Two-electron density-matrix bounds for triplet IrCH₂⁺, (10e, 8o)

The model geometry, chosen for the triplet, is planar C2v, with these bond lengths in Å: Ir–C 1.83; each C–H 1.12. Angle: H1–C–H2 118°. H is the Coulomb Hamiltonian of 10 electrons in the 8 natural orbitals of a ³A₂ CASSCF/def2-SVP (core potential on Ir) solution, with 7 inner orbitals (4 a₁, 1 b₁, 2 b₂) kept full. This finite model is defined by its integrals in double precision, and its lower bounds say nothing about the continuum.

Orbitals (C2v labels; main atomic weights):
1 (b₂): Ir 5d
2 (a₁): σ(C–H); C 2s 49%, H 1s 39%
3 (a₁): σ(Ir–C); C 2p 46%, Ir 5d 35%
4 (b₁): π(Ir–C); Ir 5d 71%, C 2p 29%
5 (a₁): on Ir; Ir 5d 45%, Ir 6s 43%
6 (a₂): Ir 5d
7 (b₁): π*(Ir–C); C 2p 69%, Ir 5d 28%
8 (a₁): σ*(Ir–C); Ir 6s 42%, C 2p 20%, Ir 5d 19%

The determinant Φ with occupations |22221100⟩ and unpaired spins up lies at −142.1142 hartree. E is H's lowest triplet eigenvalue, in millihartree (mEh) from there, and −E will be called the correlation energy. How closely does each positivity condition bound E, and what does it forbid?

Energy bounds are rounded outwards (lower ones down, upper ones up). The gaps and percentages that follow come from the printed numbers, and are rounded down where marked ≥.

⟨H⟩ is linear in the one- and two-electron density matrices (the moments), so its minimum under conditions that every state obeys is a lower bound, here certified in interval arithmetic. The minimizing moments are called the optimum. With annihilators a, occupations n = a†a and their total N, ⟨B†B⟩ ≥ 0 for any linear combination B of monomials aa (D), a†a† (Q) or a†a (G). For aaa (T1) or a†aa (T2), the three-electron terms cancel in ⟨B†B + BB†⟩ ≥ 0. With S_z = S = 1, the sum rules are ⟨X(N↑ − 6)⟩ = ⟨X(N↓ − 4)⟩ = ⟨XS₊⟩ = 0 for X = 1 or a†a. They fix 15 ↑↑, 24 ↑↓ and 6 ↓↓ electron pairs, and 1, 8 and 6 hole pairs. The 840 distinct moments fill blocks of these sizes.
operators | A₁ | A₂ | B₁ | B₂
D, Q, ΔS_z = 0 | 22 | 12 | 18 | 12
D, Q, ΔS_z = ±1 | 7 | 6 | 9 | 6
G, ΔS_z = 0 | 44 | 24 | 36 | 24
G, ΔS_z = ±1 | 22 | 12 | 18 | 12
T1, ΔS_z = ±1/2 | 58 | 52 | 62 | 52
T1, ΔS_z = ±3/2 | 10 | 15 | 16 | 15
T2, ΔS_z = ±1/2 | 206 | 164 | 202 | 164
T2, ΔS_z = ±3/2 | 58 | 52 | 62 | 52

H couples Φ by V = 141 mEh to a function with occupations |22201120⟩ that lies Δ = 572 above it, so those two alone reach about Δ/2 − √(V² + Δ²/4) = −33. Full CI (384 ³A₂ functions) gives a state Ψ with the leading weights |22221100⟩ 0.912, |22201120⟩ 0.032, |22111111⟩ 0.021, |22211110⟩ 0.011, |22021102⟩ 0.0079, |22112110⟩ 0.0041 and occupations 1.998, 1.997, 1.947, 1.891, 1.006, 1.001, 0.113, 0.048. Ψ proves E ≤ −84.570 and is numerically exact, so a lower bound's gap to that is its own slack. Among cheaper upper bounds, CISD (80 functions) gives −79.5, CISDT (227 functions) gives −81.5 and CISDTQ (349 functions) gives −84.565, with excitations counted by orbital occupations.

In the ladder, Pauli caps each spin orbital at one electron. An eigenvalue is the least value of a condition's mean square over B with coefficients of norm 1, and the last column has those below −10⁻⁵ of the next two conditions, at each optimum.
conditions | E ≥ | gap | gap over −E | seconds | eigenvalues
D | −6299 | 6214.43 | 7348% | 0.3 | Q −4.0, G −21
D+Pauli | −4618 | 4533.43 | 5361% | 0.3 | Q −1.0, G −6.9
DQ | −464 | 379.43 | 449% | 0.3 | G −1.4, T1 −0.41
DG | −100.85 | 16.28 | 19% | 0.4 | Q −0.050, T1 −0.047
DQG | −91.94 | 7.37 | 8.7% | 0.5 | T1 −0.013, T2 −0.016
DQG+T1 | −88.71 | 4.14 | 4.9% | 0.9 | T2 −0.0049
DQG+T2 | −85.146 | 0.576 | 0.68% | 6.0 | T1 −0.00006
DQG+T1+T2 | −85.145 | 0.575 | 0.68% | 6.8 | –

D alone lets orbital 2 [σ(C–H)] hold 4.95 electrons, and Pauli closes 27% of the D gap.

The D+Pauli optimum violates Q, for example on orbital 2 [σ(C–H)]. For B = a†₂↑a†₂↓, B†B = (1−n₂↑)(1−n₂↓) = 1 − n₂↑ − n₂↓ + n₂↑n₂↓ has the mean 0.001 in Ψ, but −0.994 in that optimum. In all, Q closes 92% of the D+Pauli gap. Imposing this inequality alone gives E ≥ −4134, or 12% of the gain from Q.

The DQ optimum violates G, for example on orbitals 1 [Ir 5d] and 5 [on Ir]. For B = a†₁↓a₅↓, B†B = (1−n₁↓)n₅↓ = n₅↓ − n₁↓n₅↓ has the rounded mean 0.000 in Ψ, but −0.177 in that optimum. In all, G closes 98% of the DQ gap. Imposing this inequality alone gives E ≥ −462, or 0.5% of the gain from G. All of G on these 2 orbitals gives E ≥ −462, or 0.5% of that gain.

The DG optimum violates Q, for example on orbitals 2 [σ(C–H)], 4 [π(Ir–C)] and 7 [π*(Ir–C)]. Take B₁ = a†₇↑a†₇↓, B₂ = a†₄↑a†₄↓ and B₃ = a†₂↑a†₂↓.
rounded mean of | Ψ | DG
B₁†B₁ = (1−n₇↑)(1−n₇↓) = 1 − n₇↑ − n₇↓ + n₇↑n₇↓ | 0.924 | 0.906
B₂†B₂ = (1−n₄↑)(1−n₄↓) = 1 − n₄↑ − n₄↓ + n₄↑n₄↓ | 0.035 | 0.041
B₃†B₃ = (1−n₂↑)(1−n₂↓) = 1 − n₂↑ − n₂↓ + n₂↑n₂↓ | 0.001 | 0.003
B₁†B₂ = a₇↓a₇↑a†₄↑a†₄↓ = a†₄↑a†₄↓a₇↓a₇↑ | −0.176 | −0.197
B₁†B₃ = a₇↓a₇↑a†₂↑a†₂↓ = a†₂↑a†₂↓a₇↓a₇↑ | −0.027 | −0.091
B₂†B₃ = a₄↓a₄↑a†₂↑a†₂↓ = a†₂↑a†₂↓a₄↓a₄↑ | 0.005 | 0.000
For B = B₁ + 3B₂ + 3B₃, the last column gives ⟨B†B⟩ = 0.906 + 9×0.041 + 9×0.003 − 6×0.197 − 6×0.091 + 18×0.000 = −0.426, against 0.120 in Ψ. In all, Q closes 55% of the DG gap. Imposing this 3×3 block alone gives E ≥ −98.89, or 22% of the gain from Q. All of Q on these 3 orbitals gives E ≥ −97.94, or 33% of that gain.

The DQG optimum violates T1, for example on orbitals 1 [Ir 5d], 3 [σ(Ir–C)] and 8 [σ*(Ir–C)]. For B = a₈↑a₃↑a₁↓ (braces are anticommutators), {B†, B} = n₁↓n₃↑n₈↑ + (1−n₁↓)(1−n₃↑)(1−n₈↑) = 1 − n₁↓ − n₃↑ − n₈↑ + n₁↓n₃↑ + n₁↓n₈↑ + n₃↑n₈↑ has the mean 0.003 in Ψ, but −0.003 in that optimum. In all, T1 closes 44% of the DQG gap. Imposing this inequality alone gives E ≥ −91.91, or 0.9% of the gain from T1. All of T1 on these 3 orbitals gives E ≥ −91.89, or 1.5% of that gain.

The DQG optimum violates T2, for example on orbitals 3 [σ(Ir–C)], 4 [π(Ir–C)], 6 [Ir 5d], 7 [π*(Ir–C)] and 8 [σ*(Ir–C)]. Take B₁ = a†₆↓a₄↑a₃↓ and B₂ = a†₆↓a₈↓a₇↑.
rounded mean of | Ψ | DQG
{B₁†, B₁} = n₃↓n₄↑(1−n₆↓) + (1−n₃↓)(1−n₄↑)n₆↓ = n₆↓ + n₃↓n₄↑ − n₃↓n₆↓ − n₄↑n₆↓ | 0.9275 | 0.9286
{B₂†, B₂} = (1−n₆↓)n₇↑n₈↓ + n₆↓(1−n₇↑)(1−n₈↓) | 0.0103 | 0.0057
{B₁†, B₂} = [(1−n₆↓) + n₆↓]a†₃↓a†₄↑a₈↓a₇↑ = a†₃↓a†₄↑a₈↓a₇↑ | 0.0781 | 0.0862
In the last column the cross term's size exceeds the Cauchy–Schwarz limit √(0.9286×0.0057) = 0.0728. For B = B₁ − 9B₂, ⟨B†B + BB†⟩ = 0.9286 + 81×0.0057 − 18×0.0862 = −0.1613, against 0.3560 in Ψ. In all, T2 closes 92% of the DQG gap. Imposing this 2×2 block alone gains next to nothing. All of T2 on these 5 orbitals gives E ≥ −90.57, or 20% of the gain from T2.

The DQG+T1 optimum violates T2, for example on orbitals 2 [σ(C–H)] and 3 [σ(Ir–C)]. Take B₁ = a†₃↓a₃↑a₂↑ and B₂ = a†₂↓a₃↑a₂↑.
rounded mean of | Ψ | DQG+T1
{B₁†, B₁} = n₂↑n₃↑(1−n₃↓) + (1−n₂↑)(1−n₃↑)n₃↓ = n₃↓ + n₂↑n₃↑ − n₂↑n₃↓ − n₃↑n₃↓ | 0.01626 | 0.01900
{B₂†, B₂} = n₂↑(1−n₂↓)n₃↑ + (1−n₂↑)n₂↓(1−n₃↑) | 0.00055 | 0.00075
{B₁†, B₂} = −[n₂↑n₃↑ − (1−n₂↑)(1−n₃↑)]a†₂↓a₃↓ = (1 − n₂↑ − n₃↑)a†₂↓a₃↓ | 0.00156 | 0.00397
In the last column the cross term's size exceeds the Cauchy–Schwarz limit √(0.01900×0.00075) = 0.00377. For B = B₁ − 5B₂, ⟨B†B + BB†⟩ = 0.01900 + 25×0.00075 − 10×0.00397 = −0.00195, against 0.01441 in Ψ. In all, T2 closes 86% of the DQG+T1 gap. Imposing this 2×2 block alone gains next to nothing. All of T2 on these 2 orbitals gains next to nothing.

The optima's moments, here and above, are uncertified. In this selection, n with no arrow counts both spins, and S is an orbital's spin.
rounded mean of | Ψ | DQG+T1+T2 | DQG+T1 | DQG | DQ
n₁ | 1.998 | 1.996 | 1.984 | 1.977 | 1.552
n₂ | 1.997 | 1.997 | 1.995 | 1.994 | 1.611
n₃ | 1.947 | 1.945 | 1.942 | 1.940 | 1.547
n₄ | 1.891 | 1.890 | 1.883 | 1.872 | 1.545
n₅ | 1.006 | 1.007 | 1.012 | 1.017 | 1.370
n₆ | 1.001 | 1.002 | 1.008 | 1.013 | 1.344
n₇ | 0.113 | 0.114 | 0.122 | 0.132 | 0.576
n₈ | 0.048 | 0.050 | 0.054 | 0.054 | 0.456
a†₇↑a†₇↓a₄↓a₄↑ | −0.176 | −0.175 | −0.181 | −0.186 | −0.366
a†₈↑a†₈↓a₃↓a₃↑ | −0.093 | −0.095 | −0.098 | −0.108 | −0.262
a†₇↑a†₇↓a₂↓a₂↑ | −0.027 | −0.028 | −0.034 | −0.036 | −0.029
S₅·S₆ | 0.247 | 0.247 | 0.244 | 0.242 | 0.036
S₃·S₈ | −0.014 | −0.013 | −0.016 | −0.014 | −0.006

So −85.145 ≤ E ≤ −84.570. CISD provably holds at least 79.5/91.94 ≥ 86.4% of the correlation energy by DQG, and 79.5/85.145 ≥ 93.3% by DQG+T1+T2.